A moment bootstrap for the extended Hubbard model on the square lattice of staggered dimers at n = 1

Spin-½ electrons move on an infinite two-dimensional lattice with sites A and B in each cell. Each cell's bonds, with the far end's cell offset in brackets, are of three types:
  α (dimers): A–B, with t = 1, V = 1
  β (between dimers): B–A(1,0), B–A(0,1), with t = 0.5, V = 0.5
  γ (between dimers): B–A(1,1), with t = 0.5, V = 0.5
Each site has four bonds.

  H = Σ_bonds [−t T_ij + V q_i q_j] + Σ_sites (U/2) q_i²,

with T_ij = Σ_σ (c†_iσ c_jσ + h.c.) and q_i = n_i − 1. Here U = 10. There is n = 1 electron per site, and e is the ground-state energy per site. Which families of operators raise the lower bound on e most?

Bounds on e are rounded outwards (lower ones down, upper ones up), and a tiny safety margin can shift even round values. Gaps and percentages come from the rounded bounds.

For any operators O_a, the matrix ⟨O_a† O_b⟩ is positive semidefinite. The expectation values (moments) of a ground state averaged over the symmetries of H, particle–hole included, obey this. So the least energy of all symmetric moments that do, and that have the given density, is a lower bound, which a sum of squares certifies. Sites are named by position, so B10 is site B of cell (1,0). The equation of motion
  [c↑(A11), H] = −0.5 [c↑(B00) + c↑(B01) + c↑(B10)] + 10(n↓(A11) − ½) c↑(A11) − c↑(B11) + 0.5 [q(B00) + q(B01) + q(B10)] c↑(A11) + q(B11) c↑(A11)
suggests which O to try.

Positive density matrices on single bonds, kept throughout, give e ≥ −1.2501. At that optimum the amplitudes g = ⟨c†_i↑ c_j↑⟩ around a site have Σg² = 4 × 0.400² ≈ 0.640, above Pauli's limit ⟨n↑⟩(1 − ⟨n↑⟩) = 0.500 × 0.500 ≈ 0.250. Operators are taken from windows: those of radius 0 to 3, counted in bonds, around the site A00 hold 1, 5, 13 and 25 sites. Taking as O every c_i and c†_i in the largest window gives −0.8877. That optimum has Σg² = 4 × 0.2134² ≈ 0.182. The site is empty, spin up, spin down or doubly occupied with probabilities 0.024, 0.476, 0.476 and 0.024, for which Cauchy–Schwarz allows 0.476(√0.024 + √0.024)² ≈ 0.046, so no state has these moments. Adding b_iσ = (2n_i,−σ − 1)c_iσ gives −0.3933. With windows of radius 0, 1, 2 and 3 this bound is −1.2501, −0.4197, −0.3960 and −0.3933.

Upper bounds come from trial states. Uncorrelated sites, filled at random so as to minimize just the on-site terms, have energy 0. A Hartree–Fock state (local spins up to 0.48, hardly any net spin) gives e ≤ −0.1863. Separate strips holding 7/8 of the bonds, in matrix-product states of bond dimension 120, give e ≤ −0.2473. A gap is the distance from a lower bound to −0.2473, relative to the energy 0.2473 gained over the uncorrelated sites.

Each round now tries every remaining family and keeps the best. One-site operators fill the window of radius 2, and the others that of radius 1, which has 4 bonds. Here a pair i, j is a bond; l is two bonds from i; S is the spin. Adjoints and all spin components are included. The 4-site ρ is the density matrix of the sites B00 A01 B01 A11. A ground state also has ⟨[H, O]⟩ = 0, which is tried for number-conserving O of low degree whose equation needs no new moments. Each entry is the rise of the rounded lower bound, in percent of the distance 0.1460 from −0.3933 to the upper bound, and 0 stands for anything under 0.05.
family | new moments at first | round 1 | round 2 | round 3 | round 4 | round 5 | round 6
{n_i, n_i², S_i, c†_i c_j} | 75 | 23.0 | 7.3 | 0.1 | 0.3 | 0.3 | 0.3
{c_i c_i, c_i c_j} | 23 | 0 | 0 | 0 | 0 | 0.2 | 0.1
q_i c_j | 73 | 44.2 | 18.8 | kept | kept | kept | kept
S_i c_j | 73 | 51.4 | kept | kept | kept | kept | kept
c†_i c_j c_j | 70 | 1.8 | 0.4 | 1.4 | 0.5 | 0.5 | kept
S_i S_j | 7 | 0 | 0 | 0 | 0 | 0 | 0
q_i q_j | 7 | 0 | 0 | 0 | 0 | 0 | 0
S_i b_j | 73 | 49.0 | 9.7 | 6.4 | kept | kept | kept
c†_i c_l | 33 | 0 | 0 | 0.8 | 0.3 | 0.2 | 0.2
c_i c_l | 23 | 0 | 0 | 0.8 | 0.3 | 0.2 | 0.1
S_i S_l | 15 | 0 | 0 | 0 | 0 | 0 | 0
4-site ρ | 260 | 23.5 | 12.4 | 2.5 | 2.1 | kept | kept
⟨[H, O]⟩ = 0 | 0 | no equations | no equations | 0.4 | 0.2 | 0.1 | 0.2
Once q_i c_j is in, the gain from c†_i c_j c_j grows from 0.4% to 1.4%. Once q_i c_j is in, the gain from c_i c_l grows from 0% to 0.8%. Most of what S_i b_j offered in round 1 is also supplied by S_i c_j.

In the ladder each row adds to those above it. The last columns are some uncertified means at one optimum. Sums and limits use their unrounded values.
added | moments | largest matrix | seconds for this solve alone | lower bound | gap | q_i² | T_ij on α | T_ij on β | T_ij on γ | S_i·S_j on β | Σg² | its Cauchy–Schwarz limit
bonds only | 19 | 4 | <0.1 | −1.2501 | 405% | 0.200 | 1.600 | 1.600 | 1.600 | −0.600 | 0.640 | 0.160
c_i | 37 | 25 | <0.1 | −0.8877 | 259% | 0.048 | 0.854 | 0.854 | 0.854 | −0.714 | 0.182 | 0.046
b_i | 82 | 50 | <0.1 | −0.3933 | 59% | 0.078 | 0.829 | 0.362 | 0.363 | −0.327 | 0.068 | 0.072
S_i c_j | 155 | 58 | <0.1 | −0.3182 | 29% | 0.072 | 0.856 | 0.244 | 0.237 | −0.185 | 0.057 | 0.067
q_i c_j | 228 | 66 | 0.1 | −0.2907 | 18% | 0.060 | 0.751 | 0.246 | 0.246 | −0.212 | 0.047 | 0.056
S_i b_j | 295 | 74 | 0.2 | −0.2814 | 14% | 0.059 | 0.751 | 0.227 | 0.232 | −0.181 | 0.045 | 0.055
4-site ρ | 525 | 74 | 0.5 | −0.2783 | 13% | 0.058 | 0.751 | 0.218 | 0.229 | −0.165 | 0.044 | 0.055
c†_i c_j c_j | 587 | 82 | 0.5 | −0.2776 | 12% | 0.058 | 0.748 | 0.218 | 0.229 | −0.165 | 0.044 | 0.054
{n_i, n_i², S_i, c†_i c_j} | 639 | 82 | 0.5 | −0.2771 | 12% | 0.058 | 0.745 | 0.218 | 0.229 | −0.166 | 0.044 | 0.054
all the others at once | 787 | 82 | 0.8 | −0.2762 | 12% | 0.058 | 0.751 | 0.219 | 0.224 | −0.147 | 0.044 | 0.055
A spin with four neighbours has Σ_j S_i·S_j ≥ −1.5. In the row 'b_i', a site holds a spin with probability 0.922, which allows −1.383, yet the sum is −1.528. The later rows respect this to 0.01.

From the bound −0.2771 after round 6, leaving out c_i costs 0.0316; b_i costs 0.0212; S_i c_j costs 0.0117; S_i b_j costs 0.0085; 4-site ρ costs 0.0031; q_i c_j costs 0.0023; c†_i c_j c_j costs 0.0007; {n_i, n_i², S_i, c†_i c_j} costs 0.0005.

The gap 0.0289 of the best bound splits among the terms of H by the difference of their uncertified means:
term | coefficient per site | mean in the bound | in the best trial state | part of the gap
q_i² | 5 | 0.0582 | 0.0500 | −0.041
T_ij on α bonds | −0.5 | 0.7508 | 0.7987 | −0.024
q_i q_j on α bonds | 0.5 | −0.0403 | −0.0421 | −0.001
T_ij on β bonds | −0.5 | 0.2193 | 0.0923 | 0.064
q_i q_j on β bonds | 0.5 | −0.0080 | −0.0022 | 0.003
T_ij on γ bonds | −0.25 | 0.2237 | 0.1155 | 0.027
q_i q_j on γ bonds | 0.25 | −0.0078 | −0.0025 | 0.001

Result: −0.2762 ≤ e ≤ −0.2473, a gap of 12%. The best mean-field energy found, −0.1863, is too high by 0.0610 to 0.0899.